Rydberg blockade on an 18-site patch of the honeycomb lattice, at detuning Δ = 1

18 atoms sit on a triangular grid of spacing 1 (dots are empty):
 .   .   1   2   .   .
   .   3   .   4   .
 .   .   5   6   .   .
   7   8   .   9  10
11   .  12  13   .  14
  15  16   .  17  18
A radius of 2.3 blockades 66 pairs. No such pair may be doubly excited. In units of half the Rabi frequency, H = −Σ σˣᵢ − Δk on the allowed configurations, where k counts excited atoms and Δ = 1. Bound the lowest energy E₀.

Bounds, including those on Hψ/ψ, ⟨k⟩ and the cliques' levels, are rounded outwards (lower ones down, upper ones up). Widths come from the printed bounds.

Keeping the blockade only inside the cliques {1…6}, {7,8,11,12,15,16}, {9,10,13,14,17,18} enlarges the space, which can only lower the energy. Each clique is then a superatom whose drive grows as √size, with lowest level −(1 + √(1 + 4×6))/2 = −3, so E₀ ≥ −3×3 = −9.

Off-diagonal elements are ≤ 0, so E₀ ≥ min Hψ/ψ for any ψ > 0 (Barta). The N(k) configurations with k excitations leave at most F(k) atoms free to be excited. Take ψ = 0.5ᵏ. Then Hψ/ψ (last column) is lowest for an excited set that leaves the most free:
k | N | such a set | its free atoms | F | −k/0.5 − k − 0.5F ≥
0 | 1 | {} | {1…18} | 18 | −9
1 | 18 | {1} | {7…18} | 12 | −9
2 | 87 | {1,7} | {9,10,13,14,17,18} | 6 | −9
3 | 118 | {1,7,9} | {} | 0 | −9
So this ψ gives E₀ ≥ −9.00. From above, ψ = 0.5ᵏ weights the rows by N×0.25ᵏ ≈ 1, 4.50, 5.44, 1.84. The unrounded weights give ⟨k⟩ ≥ 1.635, so E₀ ≤ −(1 + 2/0.5)⟨k⟩ ≤ −8.17.

Now let ψ be any function of k. Barta gives E₀ ≥ −9 if every ratio r(k) = ψ(k+1)/ψ(k) has F(k)r(k) ≤ 9 − k − k/r(k−1). Rounding each down:
  r(0) = 9/18 → 0.5
  r(1) = (9 − 1 − 1/0.5)/12 → 0.5
  r(2) = (9 − 2 − 2/0.5)/6 → 0.5
and finally 9 − 3 − 3/0.5 ≈ 0 ≥ 0. This is a tridiagonal eigenproblem with squared off-diagonals (k+1)F(k) = 18, 24, 18. Rayleigh's upper bound replaces F(k) by its mean (k+1)N(k+1)/N(k), giving 18, 2²×87/18 ≈ 19.3, 3²×118/87 ≈ 12.2.

Barta's and Rayleigh's bounds, each optimized separately, with parameters counted after symmetry and widths relative to the 5.3569 that driving provably gains below −3:
  ψ(k), from the two tridiagonal eigenvalues (3 parameters): [−9.0000, −8.2042], 15%
  a factor per excited atom (3 parameters): [−9.0000, −8.3291], 13%
  × a function of k (5 parameters): [−8.8019, −8.3342], 8.7%
  × a factor per free atom (7 parameters): [−8.4082, −8.3565], 0.97%
  × pair factors at distance 2 in the blockade graph (13 parameters): [−8.3741, −8.3568], 0.32%
  eigenvector (all 224 configurations): [−8.3570, −8.3569]

Eigenvectors also give E₀ ≥ −7.93 at Δ = 0.75 and −8.8054 at 1.25. By concavity in Δ, the ground state's ⟨k⟩ lies between 4(8.3569 − 7.93) = 1.7076 and 4(8.8054 − 8.3569) = 1.794.